Charge transfer with three strictly correlated electrons on 8 sites of a triangular lattice

A finite lattice model has three electrons, at most one per site. Along two unit vectors at 60°, the sites are A (1,0), B (2,0), C (0,1), D (0,2), E (6,0), F (7,0), G (5,1), H (6,1):

   A B       E F
  C         G H
   D

The gate-screened pair energy 120(1/r − 1/√(r² + 9)) is rounded to w = 82, 35, 27, 8, 6, 4, 3, 3, 3, 2, 2, 2 at squared distances r² = 1, 3, 4, 13, 16, 21, 25, 28, 31, 36, 39, 43. For 0 ≤ x ≤ 0.9 the mean occupations are ρ = A 0.2, B x, C 0.2, D 0.2, E 0.9 − x, F 0.5, G 0.6, H 0.4. A plan is a mixture of configurations (lists of occupied sites) with these means, and V(x) is the least mean repulsion of any plan.

The pair energies are
   B  C  D E  F  G  H
A 82 82 35 3  2  4  3
B    35 27 6  3  8  4
C       82 3  2  3  2
D          3  2  4  3
E            82 82 82
F               35 82
G                  82

Lower bounds. For a potential u on the sites, let c be the least of repulsion minus summed u over the 56 configurations. Averaging over a plan gives V(x) ≥ c + Σ u_i ρ_i(x), a line of slope u_B − u_E. Each u below is optimal at the stated x, and a configuration that attains c is in brackets.
1. At x = 0, u = (1, 5, 0, 1, 159, 111, 113, 112) has c = 87 − 271 = −184 (AEF) and Σuρ = 311.6 − 154x, so V ≥ 127.6 − 154x.
2. At x = 0.9, u = (55, 60, 7, 0, 55, 7, 58, 53) has c = 91 − 170 = −79 (ABE) and Σuρ = 121.4 + 5x, so V ≥ 42.4 + 5x.
3. Lines 1 and 2 cross at x ≈ 0.54, where u = (1, 6, 0, 1, 59, 11, 59, 57) has c = 89 − 119 = −30 (AEG) and Σuρ = 117.2 − 53x, so V ≥ 87.2 − 53x.
4. Lines 2 and 3 cross at x ≈ 0.77, where u = (8, 13, 7, 0, 58, 10, 58, 56) has c = 89 − 124 = −35 (AEG) and Σuρ = 117.4 − 45x, so V ≥ 82.4 − 45x.

Upper bounds. At both ends, and wherever the highest line changes, a plan attains it:
x = 0: 0.4 EFG + 0.2 DEH + 0.1 AEG + 0.1 AEH + 0.1 CEH + 0.1 CFG costs 0.4·199 + 0.2·88 + 0.1·89 + 0.1·88 + 0.1·87 + 0.1·40 = 127.6.
Lines 1 and 3, x = 40.4/101 = 0.4: 0.4 BEH + 0.2 CFG + 0.2 DFG + 0.1 AEG + 0.1 AFG costs 0.4·92 + 0.2·40 + 0.2·41 + 0.1·89 + 0.1·41 = 66.
Lines 3 and 4, x = 4.8/8 = 0.6: 0.2 BDH + 0.2 BEH + 0.2 BFG + 0.2 CFG + 0.1 AEG + 0.1 AFG costs 0.2·34 + 0.2·92 + 0.2·46 + 0.2·40 + 0.1·89 + 0.1·41 = 55.4.
Lines 4 and 2, x = 40/50 = 0.8: 0.4 BFG + 0.2 BCH + 0.2 BDH + 0.1 AEG + 0.1 AFG costs 0.4·46 + 0.2·41 + 0.2·34 + 0.1·89 + 0.1·41 = 46.4.
x = 0.9: 0.4 BFG + 0.2 BCH + 0.1 ABH + 0.1 AFG + 0.1 BDG + 0.1 BDH costs 0.4·46 + 0.2·41 + 0.1·89 + 0.1·41 + 0.1·39 + 0.1·34 = 46.9.
Mixing neighbouring plans attains it in between, so V is exact throughout. Its greatest sag below its end-to-end chord is 25.73, and relative to that the largest gap was 53% with 2 lines and 5.4% with 3.

At a kink two potentials are optimal, so their difference stops a combination of counts n from fluctuating:
x | slope | in every optimal plan
0.4 | −154 → −53 | n(B) − 54n(G) − 55n(H) − 100n(EF) = −154, and also n(BG) = 1
0.6 | −53 → −45 | n(ABC) = 1
0.8 | −45 → 5 | 50n(AB) + 3n(CDG) = 53
For any bias b between −154 and −53, V(x) − bx is least at x = 0.4.